O(2) quantum rotors on the kagome bilayer

Each site of the infinite kagome bilayer (one layer directly above the other) has a unit vector n with 2 components, whose squared angular momentum L² has levels l². A site has 4 in-plane bonds and 1 interlayer bond.
H = ½ Σ L_i² − ¼ Σ_in-plane n_i·n_j − ¼ Σ_interlayer n_i·n_j.
Bound the ground-state energy per site, e.

Bounds are rounded outwards (lower ones down, upper ones up). Gaps come from the printed bounds.

Write the coupling as −(5/8)n·γn, where the matrix γ has 0.2 on in-plane bonds and 0.2 on interlayer bonds. Then −1 ≤ γ ≤ 1, and dropping L² gives e ≥ −5/8. Next give each bond the share |γ_ij| of its ends' kinetic energy. Its ground state is rotation invariant, and there it is |γ_ij| times the pendulum L² − (5/4) cos θ, with cos θ = n_i·n_j, which is tridiagonal on the zonal harmonics C_l, since cos θ C_l = ½(C_(l+1) + C_|l−1|). Its off-diagonal entries are negative, so putting any positive numbers in place of the C_l bounds it by the least ratio of a row's value to its C_l. Successive ratios C_l/C_(l−1) = 0.431, 0.14, 0.0702, 1, 1, … give at least −0.539. The shares add up to ½ per site, so e ≥ −0.270.

Completing a square gives L_i² ≥ div F_i − F_i² for any tangent field F_i. For a matrix B = b(γ), let F_i be the part of (Bn)_i tangent to the sphere, and s = n_i·(Bn)_i. Then L_i² ≥ B_ii − s + s² − (Bn)_i², and s² − s ≥ −1/4. What is left of H is a quadratic form in unit vectors, which its extreme eigenvalue bounds, so
e ≥ ½ tr b − 1/8 − ½ max(b² + (5/4)γ),
with the trace taken per site and the maximum over −1 ≤ γ ≤ 1. Closed walks, with steps u = 0.2 and v = 0.2, give tr γ² = 4u² + v² = 0.2, tr γ³ = 4u³ = 0.032, tr γ⁴ = 28u⁴ + 24u²v² + v⁴ = 0.0848, tr γ⁵ = 60u⁵ + 40u³v² = 0.032 and tr γ⁶ = 264u⁶ + 420u⁴v² + 60u²v⁴ + v⁶ = 0.04768, while tr γ = 0.
b = 0.951 − 0.657γ has tr b = 0.951 and b² + (5/4)γ = 0.904401 + 0.000386γ + 0.431649γ² ≤ 1.3365, so e ≥ −0.318.
b = 1.116 − 0.645γ − 0.345γ² has tr b = 1.047 and b² + (5/4)γ = 1.245456 − 0.18964γ − 0.354015γ² + 0.44505γ³ + 0.119025γ⁴ ≤ 1.2659, so e ≥ −0.235.
b = 1.122 − 0.567γ − 0.282γ² − 0.177γ³ has tr b ≈ 1.05994 and b² + (5/4)γ = 1.258884 − 0.022348γ − 0.311319γ² − 0.0774γ³ + 0.280242γ⁴ + 0.099828γ⁵ + 0.031329γ⁶ ≤ 1.2593, so e ≥ −0.225.
The spherical model's b = √(1.25 − (5/4)γ) has tr b ≥ 1.0791 by Gauss quadrature, so e ≥ −0.211, which is the spin-wave energy less 1/8.

From above, independent rotors with |ψ|² = exp(κ cos θ) have ⟨cos θ⟩ = m(κ) = I₁(κ)/I₀(κ) and energy (1/8)κm − (5/8)m². At κ = 2.2, m = 0.7280 and e ≤ −0.131. If |ψ|² is the distribution of the directions of correlated Gaussian vectors, the bound is only −0.066.

The table collects the lower bounds, by the degree of b. Gaps to −0.131 are relative to the best trial state's |e|, 0.131.
method | e ≥ | gap | seconds
single bonds | −0.270 | 106% | –
degree 1 | −0.318 | 143% | 0.004
degree 2 | −0.235 | 79% | 0.007
degree 3 | −0.225 | 72% | 0.009
degree 5 | −0.215 | 64% | 0.02
degree 8 | −0.212 | 62% | 0.06
square root | −0.211 | 61% | 0.1
So −0.211 ≤ e ≤ −0.131. Second-order perturbation theory gives −(2 × 1/16 + 1/2 × 1/16)/2 ≈ −0.078, above a trial state. Spin waves give −5/8 + 1/2 × 1.079 ≈ −0.09, above a trial state.

With N components, the coupling scaled as N(N − 1), and the better lower bound's gap relative to the size of the upper bound:
N | factor | e ≥ (bonds) | e ≥ (square root) | e ≤ | state | gap
3 | 3 | −0.775 | −0.506 | −0.342 | product | 48%
5 | 10 | −2.50 | −1.43 | −1.01 | product | 42%
9 | 36 | −8.76 | −4.61 | −3.61 | Gaussian | 28%
16 | 120 | −28.83 | −14.47 | −12.65 | Gaussian | 14%
32 | 496 | −118.18 | −57.62 | −53.88 | Gaussian | 6.9%